Ground-state bootstrap of a tetrahedron of double wells

On the whole of ℝ⁴, with ħ = 1, H = ½(p_x² + p_y² + p_z² + p_w²) + V and
  V = −(x² + y² + z² + w²) + 0.5(x⁴ + y⁴ + z⁴ + w⁴) + 2[(x² − w²)² + (x² − y²)² + (x² − z²)² + (y² − w²)² + (y² − z²)² + (z² − w²)²].
Bound the ground energy E₀ on both sides.

Bounds, including derived ones, are rounded outwards (lower ones down, upper ones up). Widths and growth factors come from the printed numbers, and keep two significant digits.

Expanded, V = 6.5x⁴ − 4x²y² − 4x²z² − 4x²w² + 6.5y⁴ − 4y²z² − 4y²w² + 6.5z⁴ − 4z²w² + 6.5w⁴ − x² − y² − z² − w². The ground state is invariant under w → −w, z → −z, y → −y, x → −x, (z, w) → (w, z), (y, z) → (z, y) and (x, y) → (y, x). The partial derivatives of V are
  V_x = 26x³ − 8xy² − 8xz² − 8xw² − 2x
  V_y = −8x²y + 26y³ − 8yz² − 8yw² − 2y
  V_z = −8x²z − 8y²z + 26z³ − 8zw² − 2z
  V_w = −8x²w − 8y²w − 8z²w + 26w³ − 2w
Stationarity, ⟨[H, O]⟩ = 0, gives
  O = xp_x: ⟨p_x²⟩ = 26⟨x⁴⟩ − 8⟨x²y²⟩ − 8⟨x²z²⟩ − 8⟨x²w²⟩ − 2⟨x²⟩
So E₀ = ⟨ε⟩, with ε = 19.5x⁴ − 12x²y² − 12x²z² − 12x²w² + 19.5y⁴ − 12y²z² − 12y²w² + 19.5z⁴ − 12z²w² + 19.5w⁴ − 2x² − 2y² − 2z² − 2w².

Every state has ⟨O†O⟩ ≥ 0, and the ground state also has ⟨O†[H, O]⟩ ≥ 0, as O cannot lower its energy. For O = ∂_x + W, with a polynomial W, these are ⟨P⟩ ≥ 0 and ⟨N⟩ ≥ 0, where
  P = xV_x + W² − W_x, N = ½V_xx − 2WV_x + 0.5|∇W|², and likewise in the other variables.

From below:
  O = ∂_x + 0.5x: P₁ = 26x⁴ − 8x²y² − 8x²z² − 8x²w² − 1.75x² − 0.5
  O = ∂_y + 0.5y: P₂ = −8x²y² + 26y⁴ − 8y²z² − 8y²w² − 1.75y² − 0.5
  O = ∂_z + 0.5z: P₃ = −8x²z² − 8y²z² + 26z⁴ − 8z²w² − 1.75z² − 0.5
  O = ∂_w + 0.5w: P₄ = −8x²w² − 8y²w² − 8z²w² + 26w⁴ − 1.75w² − 0.5
  ε − 0.5P₁ − 0.5P₂ − 0.5P₃ − 0.5P₄ = 6.5x⁴ − 4x²y² − 4x²z² − 4x²w² + 6.5y⁴ − 4y²z² − 4y²w² + 6.5z⁴ − 4z²w² + 6.5w⁴ − 1.125x² − 1.125y² − 1.125z² − 1.125w² + 1
This equals −1.7 + vᵀGv, where the positive pivots of G's Gaussian elimination show that it is a sum of squares:
  v = (w², z², y², x², 1), G = [6.5, −2, −2, −2, −0.5625; −2, 6.5, −2, −2, −0.5625; −2, −2, 6.5, −2, −0.5625; −2, −2, −2, 6.5, −0.5625; −0.5625, −0.5625, −0.5625, −0.5625, 2.7], pivots ≈ 6.5, 5.9, 4.7, 1.7, 0.17
Hence E₀ ≥ −1.7.

From above:
  O = ∂_x + 11x: N₅ = −572x⁴ + 176x²y² + 176x²z² + 176x²w² + 83x² − 4y² − 4z² − 4w² + 59.5
  O = ∂_y + 11y: N₆ = 176x²y² − 572y⁴ + 176y²z² + 176y²w² − 4x² + 83y² − 4z² − 4w² + 59.5
  O = ∂_z + 11z: N₇ = 176x²z² + 176y²z² − 572z⁴ + 176z²w² − 4x² − 4y² + 83z² − 4w² + 59.5
  O = ∂_w + 11w: N₈ = 176x²w² + 176y²w² + 176z²w² − 572w⁴ − 4x² − 4y² − 4z² + 83w² + 59.5
  −ε − 0.04N₅ − 0.04N₆ − 0.04N₇ − 0.04N₈ = 3.38x⁴ − 2.08x²y² − 2.08x²z² − 2.08x²w² + 3.38y⁴ − 2.08y²z² − 2.08y²w² + 3.38z⁴ − 2.08z²w² + 3.38w⁴ − 0.84x² − 0.84y² − 0.84z² − 0.84w² − 9.52
This equals −12.5 + vᵀGv:
  v = (w², z², y², x², 1), G = [3.38, −1.04, −1.04, −1.04, −0.42; −1.04, 3.38, −1.04, −1.04, −0.42; −1.04, −1.04, 3.38, −1.04, −0.42; −1.04, −1.04, −1.04, 3.38, −0.42; −0.42, −0.42, −0.42, −0.42, 2.98], pivots ≈ 3.4, 3.1, 2.5, 0.88, 0.27
Hence E₀ ≤ 12.5.

Give weight 1 to x, y, z and w and weight 2 to each momentum. Both conditions, for all O up to a total weight, and stationarity, for products of two such O, form a semidefinite program in the moments. Its least and greatest ⟨H⟩ bound E₀, and its duals are checked exactly. The width between the bounds is relative to the zero-point energy, E₀ − min V ≈ 5.51.

constraints | free moments | lower | upper | width | seconds
⟨V⟩ with position moments only | 3 | −2.0001 | none | — | 0.05
weight 2, without ⟨O†[H, O]⟩ ≥ 0 | 3 | −1.53 | none | — | 0.2
weight 2 (19 operators) | 3 | −1.53 | 11.85 | 2.4 | 0.1
weight 3 (55 operators) | 7 | 3.419 | 5.12 | 0.31 | 0.7
weight 4 (140 operators) | 14 | 3.5086 | 3.582 | 0.013 | 2
weight 5 (316 operators) | 25 | 3.51122 | 3.5128 | 2.9×10⁻⁴ | 6
weight 6 (660 operators) | 44 | 3.5114127 | 3.511434 | 3.9×10⁻⁶ | 16
weight 7 (1284 operators) | 74 | 3.51141578 | 3.51141615 | 6.7×10⁻⁸ | 70

Trial states give E₀ ≤ 3.551 (Hartree product) and E₀ ≤ 3.511430 (20 oscillator states a variable). The bootstrap's upper bound passes the first at weight 5.

With constraints left out at weight 5, each bound's distance from the opposite end of the best interval, [3.51141578, 3.51141615], grows by the factor in brackets:

restriction | lower | upper
momenta appear in no product | 3.421 (×460) | 8.48 (×3600)
no product of two momenta | 3.5099 (×7.7) | 3.537 (×18)
no O above weight 2 mixes variables | 3.458 (×270) | 4.06 (×400)
⟨O†[H, O]⟩ ≥ 0 only to weight 4, stationarity kept | 3.5086 (×14) | 3.582 (×51)
⟨O†O⟩ only to weight 4 | 3.51069 (×3.7) | 3.526 (×11)

The same constraints bound other means. The further columns are uncertified.

mean of | certified at weight 5 | a loose optimum at weight 2, without ⟨O†[H, O]⟩ ≥ 0 | Hartree product state
x² | [0.20975, 0.21004] | 1.103 | 0.20
x²y² | [0.04790, 0.04816] | 1.22 | 0.042
x⁴ | [0.11076, 0.11101] | 1.216 | 0.11
p_x² | [1.31039, 1.31087] | 0.23 | 1.32

The loose optimum has ⟨x⁴⟩/⟨x²⟩² = 1.00, as if |x| took a single value, while the true ratio is in [2.510, 2.524]. The covariance of x² and y² is in [0.00378, 0.00417], so they are correlated. The harmonic approximation min V + ½Σω, with min V ≈ −2 and ω ≈ 2, 8.25, 8.25, 8.25, gives 11.375, which is provably too high.